A strict-correlation bound on the ground state of two electrons hopping on 8 sites of a face-centred cubic lattice

A finite lattice model has two spin-polarized electrons, at most one per site. With coordinates in units of 1/√2, the sites are A (1,0,0), B (0,1,0), C (2,1,0), D (1,2,0), E (1,1,1), F (0,2,1), G (2,1,2), H (1,2,2). The softened Coulomb pair energy 200/√(r² + 2) is rounded to w = 115, 100, 89, 82 at squared distances r² = 1, 2, 3, 4. An attraction −w to C (−160 on the site itself) gives the rounded site energies v = A −115, B −100, C −160, D −115, E −115, F −89, G −100, H −89. With n_i counting the particles on site i, the Hamiltonian is Ĥ = T + Σ v_i n_i + W, where W is the total repulsion and T hops with amplitude −t = −50 along the bonds AB, AC, AE, BD, BE, BF, CD, CE, DE, DF, EF, EG, EH, FH, GH. E₀ is its lowest eigenvalue.

Bounds are rounded outwards (lower ones down, upper ones up). Gaps come from the printed numbers.

The pair energies are
    B   C   D   E   F   G   H
A 115 115 100 115  89  89  82
B     100 115 115 115  82  89
C         115 115  89 100  89
D             115 115  89 100
E                 115 115 115
F                      89 115
G                         115

Upper bounds. Without hopping, a best configuration (list of occupied sites) is AC, with repulsion 115 and site energy −275, so E₀ ≤ −160. A trial vector from diagonalizing 28 states gives E₀ ≤ −399.049, with ⟨n⟩ = A 0.22, B 0.13, C 0.50, D 0.16, E 0.28, F 0.21, G 0.20, H 0.30. Gaps are relative to the 239.049 that hopping gains.

Lower bounds. For any potential u, Ĥ = (T + Σ (v_i + u_i) n_i) + (W − Σ u_i n_i). The first part describes free fermions, and is at least the sum of its lowest filled levels, which are rounded down here. The second is classical, and is at least its minimum over the 28 configurations.
1. Take u = 0. The filled levels sum to −319.266 − 180.359 = −499.625. The classical minimum is 82, at AH (tied with BG). So E₀ ≥ −417.625 (gap 7.8%).
2. Take u = −v, which leaves bare hopping. The filled levels sum to −206.507 − 67.192 = −273.699. The classical minimum is 115 − 275 = −160, at AC (tied with BC, CD, CE, CF, CG and CH). So E₀ ≥ −433.699 (gap 14%).
3. Take the mean field of the trial occupations, Σ_{j≠i} w_ij ⟨n_j⟩, rounded and shifted: u = (28, 39, 0, 45, 44, 28, 26, 15). The filled levels sum to −288.969 − 166.818 = −455.787. The classical minimum is 82 − 65 = 17, at BG. So E₀ ≥ −438.787 (gap 17%).
4. Maximize over u, which is Kohn–Sham theory with the strictly correlated functional, and round: u = (4, 4, 11, 11, 26, 0, 0, 0). The filled levels sum to −307.990 − 175.351 = −483.341. The classical minimum is 82 − 4 = 78, at AH (tied with BG, CE, CF, CH, DE and DG). So E₀ ≥ −405.341 (gap 2.6%).

Before u is rounded, mixtures of the free ground states and of the classical minima share one density, A 0.22, B 0.14, C 0.48, D 0.16, E 0.27, F 0.22, G 0.21, H 0.30 (uncertified). The determinant of the filled levels is itself a trial state, with energy at most −398.7. The gap of 6.292 has two sources: the trial vector lies 0.244 above step 4's sum of levels and 6.048 above its classical minimum. Eight of the vector's likeliest configurations are
configuration | repulsion W | Σu | W − Σu above its minimum | probability
CE | 115 | 37 | 0 | 0.127
CH | 89 | 11 | 0 | 0.115
CF | 89 | 11 | 0 | 0.107
CG | 100 | 11 | 11 | 0.069
AH | 82 | 4 | 0 | 0.060
EH | 115 | 26 | 11 | 0.047
BC | 100 | 15 | 7 | 0.047
AE | 115 | 30 | 7 | 0.046

Changing the hopping, with u optimized anew and each gap relative to that hopping's gain:
t | E₀ ≥, with u = 0 | E₀ ≥, best u | E₀ ≤ | gap
2 | −197.0 | −167.769 | −167.673 | 1.3%
8 | −216.6 | −193.36 | −192.08 | 4.0%
20 | −267.6 | −249.95 | −246.23 | 4.3%
50 | −417.7 | −405.341 | −399.049 | 2.6%
80 | −577.9 | −566.02 | −559.94 | 1.5%
200 | −1231.4 | −1219.58 | −1213.75 | 0.55%